Bose–Hubbard model on the triangular tube at fixed chemical potential: moment bootstrap

Each site of the infinite triangular tube (three legs, joined by a triangle of rungs at every step) holds any number of bosons, n = b†b. A site has 2 leg bonds and 2 rung bonds.
H = −Σ_leg (b_i†b_j + h.c.) − Σ_rung (b_i†b_j + h.c.) + 10 Σ n_i(n_i − 1) − 8 Σ n_i.
Bound e, the lowest energy per site over all particle numbers.

Bounds and proved ranges are rounded outwards (lower ends down, upper ends up). Gaps come from the rounded bounds.

For a first lower bound, dropping (b_i − b_j)†(b_i − b_j) ≥ 0 from every bond leaves 10n(n − 1) − 12n on each site. For n = 0, 1, 2, … this convex function starts 0, −12, −4, 24, so e ≥ −12.

Trial states give the upper bounds −8.067 from a mean-field product with ⟨n⟩ = 1.00 and |⟨b⟩| = 0.47; −8.232 from a product of clusters of 3 sites; −8.231, −8.400, −8.457 and −8.470 from matrix-product states of bond dimension 2, 4, 8 and 12.

The bootstrap works with the moments of a large periodic lattice's ground state, which stays a ground state when averaged over the space group, complex conjugation and the global phase. Let 1 be a neighbour of site 0 across a leg bond and 2 be a neighbour across a rung bond, and average over the choices. Then
e = −8⟨n⟩ + 10⟨b†²b²⟩ − 2⟨b₀†b₁⟩ − 2⟨b₀†b₂⟩.
Minimizing this under constraints that the ground state obeys gives a lower bound. For any operators O, the matrix ⟨O†O′⟩ is positive (positivity), and ⟨[H, O]⟩ = 0 (stationarity). As no O can lower the energy, the matrix G(O, O′) = ½⟨O†[H, O′] + O′†[H, O]⟩ is positive too (stability). For example,
G(b, b) = 8⟨n⟩ − 20⟨b†²b²⟩ + 2⟨b₀†b₁⟩ + 2⟨b₀†b₂⟩
G(b†, b†) = −8 + 32⟨n⟩ + 20⟨b†²b²⟩ − 2⟨b₀†b₁⟩ − 2⟨b₀†b₂⟩
G(n, n) = 2⟨b₀†b₁⟩ + 2⟨b₀†b₂⟩
G(b², b²) = −4⟨b†²b²⟩ − 40⟨b†³b³⟩ + 4⟨b₀†²b₀b₁⟩ + 4⟨b₀†²b₀b₂⟩
G(b†b², b†b²) = −12⟨b†²b²⟩ − 52⟨b†³b³⟩ − 20⟨b†⁴b⁴⟩ + 4⟨b₀†²b₀b₁⟩ + 4⟨b₀†²b₀b₂⟩ + 2⟨b₀†³b₀²b₁⟩ + 2⟨b₀†³b₀²b₂⟩
G(b†², b†²) = 8 + 256⟨n⟩ + 244⟨b†²b²⟩ + 40⟨b†³b³⟩ − 8⟨b₀†b₁⟩ − 8⟨b₀†b₂⟩ − 4⟨b₀†²b₀b₁⟩ − 4⟨b₀†²b₀b₂⟩
G(b, b†b²) = −12⟨b†²b²⟩ − 20⟨b†³b³⟩ + 2⟨b₀†²b₀b₁⟩ + 2⟨b₀†²b₀b₂⟩

The first rung is positivity for the operators 1, b₀², b₀³, and b, b† and n on site 0 and its 4 neighbours. Later rungs add stationarity and stability, which grow with the moments in use, and these groups of operators with their adjoints (not counting any that the first rung has):
hops (8 operators): b_i†b_j, n_j on bonds at site 0
far (48 operators): b within five steps
two-step (24 operators): b_i†b_k for two-step paths that contain site 0, other than the hops
cubics (42 operators): b_i, n_i b_i, n_i b_j, b_i†b_j² on the hops' bonds
pairs (17 operators): b_i², b_i b_j there
quartics (25 operators): b_i†²b_i², b_i†²b_i b_j, n_i n_j there
integers: ⟨O†(n₀ − m)(n₀ − m − 1)O′⟩ is positive, for m = 0…3 and O of degree 2 or less
Each dual certificate is checked in interval arithmetic. Its residual is controlled by a priori bounds ⟨b†ᵏbᵏ⟩ ≤ 1.6, 0.97, 0.32, 0.17, … for k = 1, 2, …, which follow from G(bᵏ, bᵏ) ≥ 0.

Each row keeps the earlier constraints. Where there was a choice, the first column shows the gap that each candidate would leave, and the best was taken. Gaps to −8.470 are relative to the size of the best trial state's hopping energy, which is 1.08.
gap if added | added | moments | largest matrix | e ≥ | gap | seconds (other candidates excluded)
– | first rung | 11 | 6 | −12.101 | 336% | 0.03
– | stationarity and stability | 17 | 6 | −12.101 | 336% | 0.03
hops 47%, far 336%, two-step 152%, cubics 51%, pairs 336%, quartics 269%, integers 327% | hops | 78 | 14 | −8.982 | 47% | 0.09
far 47%, two-step 28%, cubics 30%, pairs 42%, quartics 25%, integers 47% | quartics | 190 | 39 | −8.744 | 25% | 0.2
far 25%, two-step 18%, cubics 21%, pairs 24%, integers 22% | two-step | 360 | 63 | −8.663 | 18% | 0.5
far 17%, cubics 12%, pairs 14%, integers 13% | cubics | 537 | 63 | −8.597 | 12% | 1
far 5.7%, pairs 11%, integers 11% | far | 902 | 63 | −8.532 | 5.7% | 4
pairs 4.5%, integers 4.4% | integers | 920 | 63 | −8.517 | 4.4% | 5
– | pairs | 920 | 63 | −8.517 | 4.4% | 6
The last rung has 119 stationarity equations. Its gap is 36% without stability, 20%* without quartics, 12% without cubics, 11% without far, 9.7% without hops, 7.2% without two-step, 4.6% without stationarity, 4.5% without integers and still 4.4% without pairs. An asterisk means that the solver stalled short of the optimum, and the entry is the best that was certified with those constraints or some of them.

Some optimal moments of the first and last rungs follow. They are uncertified, and quantities at an optimum use their unrounded values. Extremizing a moment on the last rung, with the energy held below the best trial state's, proves a range for it. A dash marks a first-rung moment that isn't in e, or a range that wasn't calculated.
moment | first rung | last rung | proved range
⟨n⟩ | 1.100 | 1.004 | 0.972 to 1.036
⟨b†²b²⟩ | 0.110 | 0.084 | 0.049 to 0.136
⟨b₀†b₁⟩ | 1.10 | 0.32 | 0.21 to 0.41
⟨b₀†b₂⟩ | 1.100 | 0.344 | –
⟨n₀n₁⟩ | – | 0.992 | –
⟨b†³b³⟩ | – | 0.001 | –
At the last optimum, G(b, b†b²)² ≤ G(b, b) G(b†b², b†b²) reads 0.293² ≤ 7.68 × 0.422. The bounds leave open whether the density is exactly 1. In all, −8.517 ≤ e ≤ −8.470. Fitted to the last rung's moments, the operator A ≈ b₀ + 8.18n₀b₀ − 0.92 Σ_leg b_j − 0.87 Σ_rung b_j + 0.056n₀ Σ_leg b_j + 0.053n₀ Σ_rung b_j − 0.98 Σ_leg n_j b_j − 0.49 Σ_rung n_j b_j has ⟨A†A⟩ = 0.010 before rounding, against 1.0 for its first term alone, so its square is a nearly tight constraint.

With stationarity, stability, hops, quartics and two-step added, at other chemical potentials:
coefficient of Σ n | e ≥ | trial state's e | ⟨n⟩
2 | −0.481 | −0.402 | 0.24 to 0.51
−3 | −3.88 | −3.58 | 0.67 to 1.00
−13 | −13.86 | −13.60 | 0.99 to 1.34
−18 | −20.52 | −20.11 | 1.26 to 1.70